P–H stretches of PH₂ with 3 quanta

In PH₂, take 2 P–H bonds that share their P atom, and no other motion. With Δrᵢ a bond's extension and Morse parameters a = 1.62 Å⁻¹, let xᵢ = aᵢΔrᵢ ∈ ℝ, pᵢ = −i∂/∂xᵢ and yᵢ = 1 − exp(−xᵢ). Masses, angles and B3LYP/def2-TZVPP force constants, rounded, give in cm⁻¹

H = 45.3(p₁² + p₂²) − 0.09p₁p₂ + 31000(y₁² + y₂²) − 110y₁y₂.

With eigenvalues E₀ ≤ E₁ ≤ … counted by multiplicity, enclose the cluster E₆ to E₉, in which the bonds share 3 quanta. All claims are about this model, not about experiment.

Bounds, including derived ones and the highest Ritz value, are rounded outwards (lower ones down, upper ones up), and the fraction paid for each cross term is rounded up. Percentages come from the printed numbers.

Uncoupled, the Morse levels are 2370.063(v + ½) − 45.3(v + ½)². In products of those states the cluster's diagonal energies are 8913.7 for |30⟩, |03⟩; 9094.6 for |21⟩, |12⟩. Moving one quantum gives elements such as ⟨30|H|21⟩ = −5.0 and ⟨21|H|12⟩ = −5.8; for harmonic bonds 1 and 2 with a single quantum it would be −0.045·26.16 − 55/26.16 = −3.3, where 26.16 is √(31000/45.3). The eigenvalues of this block are the usual local-mode estimate, and are not bounds.

To count levels, pay for each cross term out of its two squares (2|ab| ≤ a² + b²). That leaves 0.999 of the pᵢ² terms and 0.998 of the yᵢ² terms, so H is at least a sum of Morse oscillators with levels 2366.508(v + ½) − 45.2547(v + ½)². It gives E₆ ≥ 8900.3, which is 13.3 too low. But it has just 10 states with at most 3 quanta, and the lowest of the others, |04⟩, proves E₁₀ ≥ 10904.8.

That is 1804 above the highest Ritz value in those 10 products, 9100.55, so Temple's inequality, with that Ritz vector's variance, gives E₉ ≥ 9100.53. For the other levels it would divide by spacings inside the cluster. Lehmann's method needs only the outer gap: if (H − λ)(H − 10904.8) is negative on a j-dimensional space, then E_(10−j) > λ. The table gives the distance between Lehmann's and Ritz's bounds before rounding (but with their floating-point margins), for three levels and for the widest in the cluster, which is also given relative to the cluster's spread of 187.

quanta in the basis | functions | E₀ | E₆ | E₉ | widest | widest/spread | time
≤ 3 | 10 | 6.0×10⁻⁷ | 0.0044 | 0.0092 | 0.0092 | 0.0049% | 20 ms
≤ 5 | 21 | 4.2×10⁻⁸ | 0.00024 | 0.00033 | 0.00041 | 0.00022% | 20 ms
≤ 7 | 36 | 4.6×10⁻⁸ | 4.8×10⁻⁶ | 4.8×10⁻⁶ | 8.0×10⁻⁶ | 4.3×10⁻⁶% | 20 ms
≤ 9 | 55 | 6.2×10⁻⁸ | 1.7×10⁻⁷ | 1.6×10⁻⁷ | 2.2×10⁻⁷ | 1.2×10⁻⁷% | 30 ms

The best enclosures are 2347.37285 ≤ E₀ ≤ 2347.37286 and the following. The last column is the Ritz state's weight on products with all quanta in one bond, uncertified.

level | enclosure | block's eigenvalue | which is | weight
E₆ | [8913.55697, 8913.55698] | 8913.55903 | too high | 1.00
E₇ | [8913.60136, 8913.60137] | 8913.60395 | too high | 1.00
E₈ | [9088.93805, 9088.93806] | 9088.94178 | too high | 0.0009
E₉ | [9100.53605, 9100.53606] | 9100.53973 | too high | 0.0007

The same calculation encloses the lower clusters. The lowest 2 levels of a cluster span [6.1831, 6.1832] with 1 quantum, [0.62972, 0.62974] with 2 and [0.044380, 0.044400] with 3. So for these P–H bonds the span provably shrinks from 1 to 3 quanta.

Gaps and ratios use the printed bounds unless stated. Intermediate decimals and uncertified values are each rounded from full precision.